Is there a gap in a dipole-conserving chain of thin-torus type?

Each site of an infinite chain has the states |0⟩, |1⟩, and H = Σhᵢ, where hᵢ acts on 4 consecutive sites as P₁ + P₂, with orthogonal projectors on
P₁: 3|0110⟩ − |1001⟩
P₂: the span of |0101⟩, |0111⟩, |1010⟩, |1011⟩, |1101⟩, |1110⟩, |1111⟩
Bound Δ, the infimum of the positive spectrum over all finite defects and domain walls between zero-energy states.

All bounds are rounded outwards (lower ones down, upper ones up). The percentage width comes from the printed bounds, as does the percentage after “at least”, which is rounded down.

The moves conserve the count N(1). Up to period 3, the repeating pattern on which no term acts is 0.

Upper bounds. H maps a finite defect in such patterns only to other shapes and positions of it, and any positive level among these is at least Δ. A search of hundreds of defects for low levels gave these examples:
- …000 1011 000…, …000 11001 000… and …000 100101 000… form a closed class, which stays in place. On it 10H = [[29,−3,0], [−3,10,−3], [0,−3,21]]. Here the lowest level is at most 0.8816, a root of 100x³ − 600x² + 1091x − 564.
- …000 11000011 000…, …000 100100011 000…, …000 110001001 000…, …000 1001001001 000… and …000 1000110001 000… form a closed class, which stays in place. On it 10H = [[18,−3,−3,0,0], [−3,10,0,−3,0], [−3,0,10,−3,0], [0,−3,−3,3,−3], [0,0,0,−3,9]]. Here there is 1 zero mode, and the next level is at most 0.8650, a root of 500x³ − 2000x² + 2490x − 981.
- …000 1100011 000…, …000 10010011 000…, …000 11001001 000…, …000 10001101 000…, …000 10110001 000… and …000 100101001 000… form a closed class, which stays in place. On it 10H = [[18,−3,−3,0,0,0], [−3,11,0,−3,0,−3], [−3,0,11,0,−3,−3], [0,−3,0,29,0,0], [0,0,−3,0,29,0], [0,−3,−3,0,0,22]]. Here the lowest level is at most 0.759896, a root of 250x⁴ − 2000x³ + 5675x² − 6619x + 2547.

On 5 sites, h₁+h₂ splits the strings on which it acts into connected classes:
00101 (and 3 more with this spectrum): 1
00110 01001 (and 1 more with this spectrum): [[9,−3], [−3,1]]/10, eigenvalues 0, 1
01010 (and 10 more with this spectrum): 2
01101 10011 (and 1 more with this spectrum): [[19,−3], [−3,1]]/10, characteristic polynomial 10x² − 20x + 1, eigenvalues (10 − 3√10)/10, (10 + 3√10)/10

On 7 sites, h₁+h₂+h₃+h₄ has these lowest classes:
0000101 (and 7 more with this spectrum): 1
0000110 0001001 (and 3 more with this spectrum): [[9,−3], [−3,1]]/10, eigenvalues 0, 1
0001101 0010011 (and 1 more with this spectrum): [[19,−3], [−3,1]]/10, characteristic polynomial 10x² − 20x + 1, eigenvalues (10 − 3√10)/10, (10 + 3√10)/10
0010110 0011001 0100101 (and 1 more with this spectrum): [[29,−3,0], [−3,10,−3], [0,−3,11]]/10, characteristic polynomial 100x³ − 500x² + 701x − 283, eigenvalues 0.721, 1.33, 2.95
0011010 0100110 0101001 (and 1 more with this spectrum): [[29,−3,0], [−3,10,−3], [0,−3,21]]/10, characteristic polynomial 100x³ − 600x² + 1091x − 564, eigenvalues 0.882, 2.17, 2.95
0101101 0110011 1001011 (and 1 more with this spectrum): [[39,−3,0], [−3,10,−3], [0,−3,21]]/10, characteristic polynomial 100x³ − 700x² + 1401x − 765, eigenvalues 0.895, 2.17, 3.93
0110001 1000110 1001001: [[9,0,−3], [0,9,−3], [−3,−3,2]]/10, eigenvalues 0, 9/10, 11/10
0110101 1001101 1010011 (and 1 more with this spectrum): [[39,−3,0], [−3,20,−3], [0,−3,11]]/10, characteristic polynomial 100x³ − 700x² + 1411x − 813, eigenvalues 1.01, 2.05, 3.95

A short certificate, checked exactly, is M = 0.27{h₁,h₂} + 0.45{h₂,h₃} + 0.28{h₃,h₄} + 0.5{h₁,h₃} + 0.5{h₂,h₄} + {h₁,h₄} + ΣᵢΣ_P aᵢ(P) Pᵢ ≥ 0, where h = ΣP:
projector | a₁, a₂, a₃, a₄ | 1 − Σa
P₁ | 0.25, 0.1, 0.1, 0.23 | 0.32
P₂ | 0.8, −0.4, −0.44, 0.72 | 0.32
The anticommutators have total weight 1 at each distance up to 3, as in H², and farther terms commute and have products ≥ 0. So the translates of M add up to at most H² − 0.32H, and Δ ≥ 0.32. On the tightest classes of connected states on which a term acts, M is
0000110 0001001: [[207,−69], [−69,23]]/1000, eigenvalues 0, 23/100
0001100 0010010 (and 1 more with this spectrum): [[9,−3], [−3,1]]/100, eigenvalues 0, 1/10
0001101 0010011: [[657,−57], [−57,5]]/500, characteristic polynomial 62500x² − 82750x + 9, eigenvalues 0.000109, 1.32
0010100 (and 1 more with this spectrum): 3/50
0010110 0011001 0100101: [[1671,−438,45], [−438,203,−195], [45,−195,830]]/1000, eigenvalues 0.0426, 0.860, 1.80
0011010 0100110 0101001: [[2640,−450,45], [−450,307,−534], [45,−534,1263]]/1000, eigenvalues 0.00901, 1.46, 2.74
0101100 0110010 1001010: [[548,−90,9], [−90,65,−108], [9,−108,233]]/200, eigenvalues 0.00603, 1.39, 2.83
0101101 0110011 1001011: [[6964,−534,45], [−534,325,−540], [45,−540,1165]]/1000, eigenvalues 0.0301, 1.42, 7.01
0110000 1001000: [[9,−3], [−3,1]]/40, eigenvalues 0, 1/4
0110001 1000110 1001001: [[225,90,−105], [90,207,−99], [−105,−99,68]]/1000, characteristic polynomial x(40000x² − 20000x + 1881), eigenvalues 0, (50 − √619)/200, (50 + √619)/200
0110100 1001100 1010010: [[1671,−441,45], [−441,205,−195], [45,−195,910]]/1000, eigenvalues 0.0465, 0.936, 1.80
1011000 1100100: [[1376,−111], [−111,10]]/1000, eigenvalues 0.00104, 1.38
1011010 1100110 1101001: [[6926,−531,45], [−531,307,−534], [45,−534,1263]]/1000, eigenvalues 0.0365, 1.49, 6.97

Lower bounds. Let εₘ be the least nonzero level of m consecutive terms with open ends. Terms more than 3 apart commute, so their products are ≥ 0, and ‖h‖ ≤ 1. Squaring the block and adding its translates, as Knabe did, then gives Δ ≥ (mεₘ − 3²)/(m − 3), which no length below makes positive. More flexibly, a semidefinite program makes Σᵢⱼhᵢhⱼ/(m − |i − j|) − γΣhᵢ/m + Y⊗1 − 1⊗Y ≥ 0 on the block, where Y acts on the excited states of m − 1 terms, within each class of strings that they connect. Over all translates Y cancels and only distant products are missing, so H² ≥ γH and Δ ≥ γ.
m | largest matrix | εₘ ≥ | in the class of | unknowns in Y | γ | seconds
4 | 3 | 0.0513 | 0001101 | 58 | 0.552 | 0.3
5 | 6 | 0.0460 | 01100011 | 138 | 0.675 | 0.7
6 | 6 | 0.0460 | 001100011 | 327 | 0.731 | 2
7 | 10 | 0.0460 | 0001100011 | 760 | 0.749 | 4
8 | 10 | 0.0460 | 00001100011 | 1756 | 0.7570 | 10
9 | 20 | 0.0460 | 000001100011 | 4051 | 0.759895 | 29

What mattered at m = 8. Each version of that inequality is limited by a worst block state (uncertified), whose products at distance 0, 1, … add up to about the best γ, in units of its energy. With Y = 0 it has 24, 25, ≈0, 1, 1, ≈0, 25, 24% of its energy on successive terms (averaged over degenerate states), whereas Y forces equal shares.
version | % of its energy in the leading parts of h | products by distance | γ
Y = 0 | P₁: 51, P₂: 49 | 1.000, −1.073, ≈0, −0.023, ≈0, ≈0, ≈0, ≈0 | none
no products beyond distance 3 | P₁: 72, P₂: 28 | 1.000, 0.207, −0.231, −0.301 | 0.675
full | P₁: 78, P₂: 22 | 1.000, 0.171, −0.181, −0.236, ≈0, 0.0003, 0.002, 0.001 | 0.7570

So 0.759895 ≤ Δ ≤ 0.759896, a width of under 0.001% of the upper bound. The level ε₉ ≤ 0.0461, with 25, 25, ≈0, ≈0, <1, ≈0, ≈0, 25, 25% of its energy on successive terms (averaged over its degenerate states), lies at least 93% below Δ: the ends put it inside the bulk gap.